Ground-state phase diagram of the 4-state Potts model on the simple cubic lattice

The infinite simple cubic lattice consists of the integer points (x, y, z), with metric R² = x² + y² + z². Each site has one of 4 colours s, and H = Σ J δ(sᵢ, sⱼ), counting each pair once, with couplings labelled by symmetry class.

class | R² | example | pairs per site
1 | 1 | (0,0,0) to (1,0,0) | 3
2 | 2 | (0,0,0) to (1,1,0) | 6

Bound the ground-state energy per site, E₀, for all real J₁ and J₂.

With spatial averages P = ⟨δ(sᵢ, sⱼ)⟩, the energy per site is E = 3J₁P₁ + 6J₂P₂. An inequality that holds in every state of a small cluster can be averaged over all the cluster's symmetry images. That makes it a linear constraint on these moments in any configuration, periodic or not. Below, a, b, c, … are the values on a cluster's sites, in order, and brackets give the classes of their pairs.

On the right triangle a (0,0,0), b (1,0,0), c (0,1,0) [ab, ac in class 1; bc in 2], weights −1, 1, 1 give ⟨Σ N²⟩ = 3 − 4P₁ + 2P₂ ≥ 1, or L₁ = 1 − 2P₁ + P₂ ≥ 0. Here N is the total weight of the sites of one colour, and 4 integers with a given sum have the least Σ N² when as equal as possible.
On the tetrahedron a (0,0,0), b (1,0,0), c (0,1,0), d (0,0,1) [ab, ac, ad in 1; bc, bd, cd in 2], weights −1, 1, 1, 1 give ⟨Σ N²⟩ = 4 − 6P₁ + 6P₂ ≥ 1+1, or L₂ = 1 − 3P₁ + 3P₂ ≥ 0.

These, with the obvious P₁ ≥ 0, P₂ ≥ 0 and 1 − P₂ ≥ 0, enclose a polygon with 5 vertices. As E is linear, its least value at a vertex bounds E₀ from below.

vertex | k with Lₖ = 0 | P₁ | P₂ | E
I | 1 | 1 | 1 | 3J₁ + 6J₂
II | 1, 2 | 2/3 | 1/3 | 2J₁ + 2J₂
III | – | 0 | 1 | 6J₂
IV | 2 | 1/3 | 0 | J₁
V | – | 0 | 0 | 0

Periodic structures realize these:
I: colour 1 everywhere.
II: colour 1 where z ≡ 0 mod 2; otherwise colour 2 (2-site cell).
III: colour 1 where x + y + z ≡ 0 mod 2; otherwise colour 2 (2-site cell).
IV: colour 1 at (0,0,0); colour 2 at (0,1,1); colour 3 at (0,0,1); otherwise colour 4, with periods (1,0,0), (0,2,0), (0,0,2) (4-site cell).
V: colour 1 at (0,0,0); colour 2 at (0,1,0); colour 3 at (1,0,0); otherwise colour 4, with periods (1,1,1), (1,−1,1), (−1,1,1) (4-site cell).

As all 5 are realized, the bound is always exact. A realized vertex is a ground state wherever no adjacent vertex (in brackets) is lower:
I: J₁ + 4J₂ ≤ 0 (II), J₁ ≤ 0 (III).
II: J₁ + 4J₂ ≥ 0 (I), J₁ + 2J₂ ≤ 0 (IV).
III: J₁ ≥ 0 (I), J₂ ≤ 0 (V).
IV: J₁ + 2J₂ ≥ 0 (II), J₁ ≤ 0 (V).
V: J₂ ≥ 0 (III), J₁ ≥ 0 (IV).

The last table starts from the box in which each moment has its own range, and admits the Lₖ by cluster size. It counts the region's vertices and those that a structure realizes. The searches whose results were kept took under 0.01 s, with candidate clusters and inequalities already listed.

inequalities | vertices | realized | relative area
none | 4 | 3 | 1.38
up to 3 sites | 4 | 3 | 1.04
up to 4 sites | 5 | 5 | 1.00